26 + 6 unequal charges on the sphere S³ with the logarithmic repulsion −ln r

32 classical particles lie on the unit sphere in ℝ⁴: 26 of kind A with charge q = 1 and 6 of kind B with charge q = 4. A pair at chord distance r has the energy qq′ times −ln r. Enclose the lowest total energy E₀.

Bounds are rounded outwards (lower ones down, upper ones up). Unless stated otherwise, gaps come from the printed bounds.

With t = x·y = 1 − r²/2, two unit charges have f(t) = −½ ln(2 − 2t). The zonal polynomials of S³ are P₁ = t, P₂ = (4t² − 1)/3, P₃ = 2t³ − t, P₄ = (16t⁴ − 12t² + 1)/5, … By the addition theorem, Σ_ij z_i z_j P_k(t_ij) ≥ 0 for any weights z.

First take z = q. Then any h = Σ c_k P_k ≤ f with c₁, c₂, … ≥ 0 gives E₀ ≥ [2500c₀ − 122h(1)]/2, as Σq = 50 and Σq² = 122. That is the Delsarte–Yudin problem for M = 1250/61 ≈ 20.492 equal particles. If their low multipoles vanished, a particle's partners would have Σ t^j = M⟨t^j⟩ − 1, with the uniform average ⟨t^j⟩, that is −1, 4.123, −1, 1.5615, −1, 0.6009, … The best h of degree m touches f at the nodes t of their Gauss or Radau rule, with weights w, and proves 61 Σ w f. The table uses the unrounded t and w.
m | t (w) | f(t) | lower bound
1 | −0.051 (19.49) | −0.3716 | −441.9
2 | −1 (3.67), 0.169 (15.82) | −0.6931, −0.2541 | −400.5
3 | −0.556 (8.78), 0.362 (10.71) | −0.5677, −0.1215 | −383.42
4 | −1 (1.05), −0.402 (9.31), 0.415 (9.13) | −0.6931, −0.5154, −0.07862 | −380.87
5 | −0.957 (1.29), −0.385 (9.17), 0.418 (9.03) | −0.6822, −0.5096, −0.07613 | −380.79

A single h touches f at the same t for all pairs, whatever their charges. Instead give pairs of the kinds a and b their own h_ab = c_ab + Σ G_k[a, b] P_k ≤ f. If the matrices G_k are positive semidefinite, each multipole term T_k = ½ Σ_ij q_i q_j G_k[a_i, a_j] P_k(t_ij) is nonnegative, and E is a constant plus Σ_pairs qq′(f − h_ab) + Σ T_k. A certificate of degree 4, checked in interval arithmetic, is
h_AA = −0.26616 + 0.6237 P₁ + 0.2898 P₂ + 0.1491 P₃ + 0.056 P₄
h_AB = −0.27115 + 0.5951 P₁ + 0.2455 P₂ + 0.0965 P₃ + 0.024 P₄
h_BB = −0.27978 + 0.5679 P₁ + 0.208 P₂ + 0.0639 P₃ + 0.0103 P₄
The G_k pass an exact positivity test, with determinants 5.5×10⁻⁵, 8.2×10⁻⁶, 0.00022, 8.0×10⁻⁷. The constant is qq′c_ab for each pair, less ½q² Σ_k G_k[a, a] for each particle:
E₀ ≥ 325 × (−0.26616) + 624 × (−0.27115) + 240 × (−0.27978) − 13 × 1.1186 − 48 × 0.8501 = −378.1934.

Semidefinite programs give the best certificates. The middle columns are the dual optimum's nearest shell with at least 0.05 partners, as t (partners), and are uncertified.
degree | A around A | A around B | B around B | lower bound | seconds
1 | 0.01 (25) | −0.055 (26) | −0.124 (5) | −441.3 | 0.07
2 | 0.262 (20.94) | 0.161 (20.02) | 0.048 (4.51) | −399.5 | 0.1
4 | 0.605 (10.01) | 0.366 (13.04) | 0.159 (3.43) | −378.17 | 0.2
5 | 0.654 (8.41) | 0.391 (10.99) | 0.16 (3.99) | −376.82 | 0.2
7 | 0.676 (7.95) | 0.43 (7.17) | 0.2 (4.55) | −376.074 | 0.4
12 | 0.678 (7.84) | 0.43 (7.17) | 0.201 (4.55) | −376.065 | 0.6
20 | 0.678 (7.83) | 0.43 (7.18) | 0.201 (4.55) | −376.065 | 1.1

The best of 800 numerical descents has its nearest pairs in these ranges (up to four in a row).
pairs | t (partners) | energy of all such pairs
A around A | 0.77 to −0.64 (23.23), −0.71 to −0.95 (1.77) | −74.2972
A around B | 0.52 to 0.22 (9.17), 0.14 (0.17), 0.07 (0.17), 0.0006 to −0.81 (16.17) | −220.4666
B around B | 0.23 to 0.18 (3.33), 0.05 (0.33), −0.45 (0.33), −0.52 (0.33) | −81.0250
So −376.065 ≤ E₀ ≤ −375.788. Relative to the correlation energy (the 78.54 saved over random positions), the gap is 6.4% with a single h of degree 5, and with matrices 83% at degree 1, 30% at 2, 3.0% at 4, 1.3% at 5, 0.36% at 7, 0.35% at 12 and 0.35% at 20.

From unrounded values, the last gap comes from f − h on AB pairs (23%), f − h on AA pairs (18%), T₇ (11%), T₂ (11%) and other terms, each no larger (37% in all). In the degree-20 certificate, the top eigenvectors of G₁, G₂, …, times the charges, weight a B 3.76, 3.18, 2.25, 1.08, −0.15, −1.21 times as much as an A, against the charge ratio 4.